Partition function of an Ising spin glass on a 2×4 patch of the triangular lattice

Spins σ = ±1 on sites a to h have H = −ΣJσσ′ over 13 bonds.
J = 1: bf, ef, fg
J = −1: ae, bc, cg, ch, dh, gh
J = 3: af, cd
J = −3: ab, bg
Bound ln Z at kT = 4.

Bounds are rounded outwards (lower ones down, upper ones up), and the gaps between them come from the printed numbers.

As a trial state, keep only the tree ab, af, bg, cd, dh, ef, gh. Correlations multiply along it, with t₁ = tanh(1/4) = 0.2449 and t₃ = tanh(3/4) = 0.6351, so the other bonds' J⟨σσ⟩ are: ae via f, −t₁t₃; bc via ghd, t₁²t₃²; bf via a, −t₃²; cg via dh, −t₁²t₃; ch via d, t₁t₃; fg via ab, t₃³. Gibbs–Bogoliubov adds (−t₃² − t₁²t₃ + t₃³ + t₁²t₃²)/T to 8 ln 2 + 4 ln cosh(3/4) + 3 ln cosh(1/4), so ln Z ≥ 6.630. Retuning the tree's correlations gives 6.660, with dh moving most, to −0.39.

If a random tree contains each bond with probability ρ, then H is the mean of tree models with couplings J/ρ, and convexity bounds ln Z from above. With the two trees
ab, bf, cd, cg, ef, fg, gh
ab, ae, af, bc, bg, ch, dh
equally likely, ln Z ≤ 8 ln 2 + ln cosh(3/4) + (9/2) ln cosh(1/2) + (3/2) ln cosh(3/2) ≤ 7.628. Weighting all spanning trees by Π|J| makes ρ = |J| times the effective resistance: it runs from about 0.29 on bf to about 0.83 on cd. The unrounded values give 7.494.

Any n sites can hold Σρ ≤ n − 1, and within that limit the best ρ evens out |J|/ρ. Taking the densest part each time, and then contracting it, gives the bonds among a, b, f, g, with Σ|J| = 11 for three tree bonds; then cd, with Σ|J| = 3 for one tree bond; then bc, cg, ch, dh, gh, with Σ|J| = 5 for two tree bonds; then ae, ef, with Σ|J| = 2 for one tree bond. So ln Z ≤ 8 ln 2 + 3 ln cosh(11/12) + ln cosh(3/4) + 2 ln cosh(5/8) + ln cosh(1/2) ≤ 7.407, whatever the signs.

Splitting Z by the relative signs of some spins merges them into one, which feels the sum of their fields. Each line bounds one branch's ln Z with its own best ρ, after any constant ΣJσσ′/T among the merged spins.
b = g: field −3a − 2c + 2f − h; −3/4 + 7 ln 2 + 2 ln cosh(1) + ln cosh(3/4) + 2 ln cosh(5/8) + ln cosh(1/2) ≤ 5.7156
b = −g: field −3a + h; 3/4 + 7 ln 2 + 3 ln cosh(3/4) + 2 ln cosh(1/2) + ln cosh(1/4) ≤ 6.6480
b = g = f: field −2c + e − h; −1/4 + 6 ln 2 + ln cosh(3/4) + 2 ln cosh(5/8) + 2 ln cosh(1/4) ≤ 4.5966
b = g = −f: field −6a − 2c − e − h; −5/4 + 6 ln 2 + ln cosh(3/2) + ln cosh(3/4) + 2 ln cosh(5/8) + ln cosh(1/2) ≤ 4.5103
b = −g = f: field e + h; 3/4 + 6 ln 2 + ln cosh(3/4) + ln cosh(1/2) + 3 ln cosh(1/4) ≤ 5.3801
b = −g = −f: field −6a − e + h; 3/4 + 6 ln 2 + ln cosh(3/2) + ln cosh(3/4) + 2 ln cosh(1/2) + ln cosh(1/4) ≤ 6.2938
b = g = f = a: field −2c − h; −1/4 + 5 ln 2 + ln cosh(3/4) + 2 ln cosh(5/8) ≤ 3.842
b = g = f = −a: field −2c + 2e − h; −1/4 + 5 ln 2 + ln cosh(3/4) + 2 ln cosh(5/8) + ln cosh(1/2) ≤ 3.962
b = g = −f = a: field −2c − 2e − h; −11/4 + 5 ln 2 + ln cosh(3/4) + 2 ln cosh(5/8) + ln cosh(1/2) ≤ 1.462
b = g = −f = −a: field −2c − h; 1/4 + 5 ln 2 + ln cosh(3/4) + 2 ln cosh(5/8) ≤ 4.342
b = −g = f = a: field h; 3/4 + 5 ln 2 + ln cosh(3/4) + ln cosh(1/2) + ln cosh(1/4) ≤ 4.626
b = −g = f = −a: field 2e + h; 3/4 + 5 ln 2 + ln cosh(3/4) + 2 ln cosh(1/2) + ln cosh(1/4) ≤ 4.746
b = −g = −f = a: field −2e + h; −3/4 + 5 ln 2 + ln cosh(3/4) + 2 ln cosh(1/2) + ln cosh(1/4) ≤ 3.246
b = −g = −f = −a: field h; 9/4 + 5 ln 2 + ln cosh(3/4) + ln cosh(1/2) + ln cosh(1/4) ≤ 6.126
The table sums Z over these branches and those of further splits, giving each its own retuned tree for the lower bound. The spins are picked greedily for the upper bound, in an untimed search. Gaps are relative to ln Z − 8 ln 2, which by enumeration is 1.187.
spins merged | ln Z ≥ | ln Z ≤ | gap | time
bg | 6.682 | 6.980 | 25% | 0.06 s
bgf | 6.710 | 6.855 | 12% | 0.09 s
bgfa | 6.714 | 6.781 | 5.6% | 0.1 s
bgfac | 6.726 | 6.752 | 2.2% | 0.1 s

Of six rings of 3 bonds, abf, aef, bcg, bfg and cgh are frustrated; of five rings of 4 bonds, cdhg is frustrated. Enumeration gives the levels −15 (×4), −13 (×4), −11 (×6), −9 (×10), … and ln Z = 6.732. Bethe's choice ρ = 1 gives 6.857, which the bounds already show to be too high. At other temperatures, without branching, ln Z is bounded as follows.
T | tree ≥ | exact | reweighted ≤
16 | 5.61 | 5.63 | 5.68
8 | 5.83 | 5.87 | 6.05
2 | 9.46 | 9.52 | 11.61
1 | 16.53 | 16.54 | 21.73